Moment hierarchy for the spin-1/2 Heisenberg model on the triangular kagome lattice, J = (0.2, 1)

Spins 1/2 sit on the infinite triangular kagome lattice (a kagome lattice with a small triangle set into each triangle). Its 2D cell has nine sites (A1 to A3, B1 to B6), and B5(0,−1) is B5 shifted by (0,−1) cells. Each cell's 18 bonds form two symmetry classes:
class 1, J₁ = 0.2: A1–B1, A1–B3, A1–B5(0,−1), A1–B6(0,−1), A2–B1, A2–B2, A2–B4, A2–B5, A3–B2, A3–B3, A3–B4(−1,0), A3–B6(−1,0) (making a connected net)
class 2, J₂ = 1: B1–B2, B1–B3, B2–B3, B4–B5, B4–B6, B5–B6 (making triangles)
H = Σ J Sᵢ·Sⱼ counts each bond once, with ħ = 1. Bound the ground-state energy per site, e.

Bounds and proved ranges are rounded outwards (lower ends down, upper ends up), and a tiny safety margin can shift even round values. Gaps and percentages come from the printed numbers.

Let c₁, c₂ be the means of ⟨S·S⟩ over each class. Then e = (4/15)c₁ + (2/3)c₂. Adding angular momenta shows 2c₁ + c₂ ≥ −3/4 on a triangle (A2, B1, B2) and 3c₂ ≥ −3/4 on a triangle (B1, B2, B3). Multiplying by 2/15 and 8/45 and summing gives e ≥ −0.2334.

Any state bounds e from above. These repeat a unit along the given cell vectors, perhaps with commuting or disjoint gates on top, so that interval arithmetic can evaluate them on the infinite lattice.
optimized unit | repeated by | e ≤
nine unentangled spins | (1,0) (0,1) | −0.1166
nine spins with 18 commuting gates exp(−iθSᶻSᶻ), one a bond, in local axes | (1,0) (0,1) | −0.2028
one 15-site and one 12-site cluster | (1,0) (1,−3) | −0.2186
one 16-site and one 11-site cluster joined by four 4-site gates | (1,1) (1,−2) | −0.2200

The matrix ⟨P†Q⟩ over any list of operators is positive semidefinite in every state. A ground state averaged over symmetries keeps its energy, so entries can be equated under translations and 12 point operations, and many vanish or coincide by spin symmetries and time reversal. Optimizing over the remaining entries, or moments, is a semidefinite program, whose dual certificate is verified in interval arithmetic. Lists are centred on A1 and B1, with 1 included, and reach is the sum of an operator's sites' distances from the centre, in bonds. For example, with A1, B1, B3 as sites 0 to 2, the matrix's real part, summed over components, includes
P \ Q | S₀ | S₁ | S₂ | iS₀×S₁ | iS₀×S₂
S₀ | 3/4 | c₁ | c₁ | −c₁ | −c₁
S₁ | c₁ | 3/4 | c₂ | c₁ | 0
S₂ | c₁ | c₂ | 3/4 | 0 | c₁
iS₀×S₁ | −c₁ | c₁ | 0 | 3/8 − (1/2)c₁ | (1/2)c₂
iS₀×S₂ | −c₁ | 0 | c₁ | (1/2)c₂ | 3/8 − (1/2)c₁

rung | operators added (how many at each centre) | moments | e ≥ | relative gap to −0.2200 | uncertified c₁, c₂ | seconds
1 | Sᵢ to reach 1 (5+5) | 6 | −0.3501 | 59% | −0.38, −0.38 | <0.1
2 | Sᵢ to reach 5 (47+45) | 86 | −0.3501 | 59% | −0.38, −0.38 | <0.1
3 | Sᵢ·Sⱼ on bonds to reach 6 (30+30) | 169 | −0.2334 | 6.1% | −0.25, −0.25 | 0.1
4 | Sᵢ×Sⱼ on bonds to reach 8 (54+48) | 480 | −0.2334 | 6.1% | −0.25, −0.25 | 0.4
5 | rank-2 SᵢSⱼ on bonds to reach 6 (30+30) | 480 | −0.2326 | 5.7% | −0.25, −0.25 | 0.5
6 | products of spins two steps apart to reach 3 (42+42) | 886 | −0.2290 | 4.1% | −0.23, −0.25 | 1
7 | three-spin products to reach 3 (56+56) | 1332 | −0.2259 | 2.7% | −0.22, −0.25 | 3
8 | Sᵢ·Sⱼ on bonds to reach 10 (78+78); Sᵢ×Sⱼ on bonds to reach 12 (126+117); rank-2 SᵢSⱼ on bonds to reach 10 (78+78); products of spins two steps apart to reach 7 (156+153); three-spin products to reach 8 (200+200) | 6899 | −0.2251 | 2.3% | −0.22, −0.25 | 160
Rank 2 is the symmetric traceless part of the tensor product, and pairs two steps apart get all three products. Three-spin products live on connected triples, as Sᵢ(Sⱼ·Sₖ) and Sᵢ·(Sⱼ×Sₖ). The levels of a triangle require 2c₁ + c₂ ≥ −0.75, but rungs 1 and 2 have −1.14 and −1.14. Rung 3 has −0.75.

Starting from rung 7's −0.2259, each group of operators is either dropped or extended by one shell, and the extensions' gains were used to choose rung 8:
operators | e ≥ if dropped | next reach (how many) | moments | e ≥ if extended
Sᵢ | −0.2264 | 6 (69+66) | 1574 | −0.2259
Sᵢ·Sⱼ on bonds | −0.2260 | 7 (46+42) | 1421 | −0.2258
Sᵢ×Sⱼ on bonds | −0.2267 | 9 (70+68) | 1574 | −0.2258
rank-2 SᵢSⱼ on bonds | −0.2259 | 7 (46+42) | 1421 | −0.2259
products of spins two steps apart | −0.2262 | 4 (72+72) | 1562 | −0.2257
three-spin products | −0.2290 | 4 (80+84) | 1696 | −0.2256
Dropping three-spin products costs most, 0.0031 or 53% of that rung's gap. Adding Sᵢ·Sⱼ on bonds gained 0.1167 at first, but only 0.0001 of that is lost by dropping them now.

Rung 8 raises the −0.2334 worked out above to −0.2251, with a separate certificate that isn't printed. So −0.2251 ≤ e ≤ −0.2200, which is 0.1034 to 0.1085 below the unentangled state's −0.1166. Diagonalizing 18 sites with periods (1,0) (1,−2) gives an uncertified −0.2230. Minimizing and maximizing a mean under rung 7 and e ≤ −0.2200 bounds it too.
symmetry-averaged mean | rung 8, uncertified | best trial state | proved range
c₁ | −0.219 | −0.201 | −0.231 to −0.199
c₂ | −0.250 | −0.250 | −0.251 to −0.237
S·S on A1–B2 (2 steps) | 0.162 | not run | 0.051 to 0.229
S·S on A1–A2 (2 steps) | −0.045 | not run | −0.166 to 0.138
S·S on A1–B4 (3 steps) | 0.001 | not run | −0.236 to 0.233
S·S on A1–B5 (3 steps) | 0.001 | not run | −0.237 to 0.236
S·S on A1–B6 (4 steps) | 0.003 | not run | not run

At other values of J₁, rung 7 and a state with commuting gates, its repeating unit and angles chosen afresh for each row, give these bounds, beside the rung's uncertified means:
J₁ | e ≥ | e ≤ | relative gap | c₁ | c₂ | S·S on A1–B2
−0.4 | −0.2225 | −0.2157 | 3.2% | 0.12 | −0.24 | −0.39
−0.2 | −0.1926 | −0.1901 | 1.3% | 0.11 | −0.25 | −0.37
0 | −0.1667 | −0.1666 | 0.060% | −0.04 | −0.25 | −0.01
0.4 | −0.2852 | −0.2393 | 19% | −0.22 | −0.25 | 0.17
0.6 | −0.3447 | −0.2795 | 23% | −0.22 | −0.25 | 0.18
1 | −0.4661 | −0.3776 | 23% | −0.24 | −0.23 | 0.16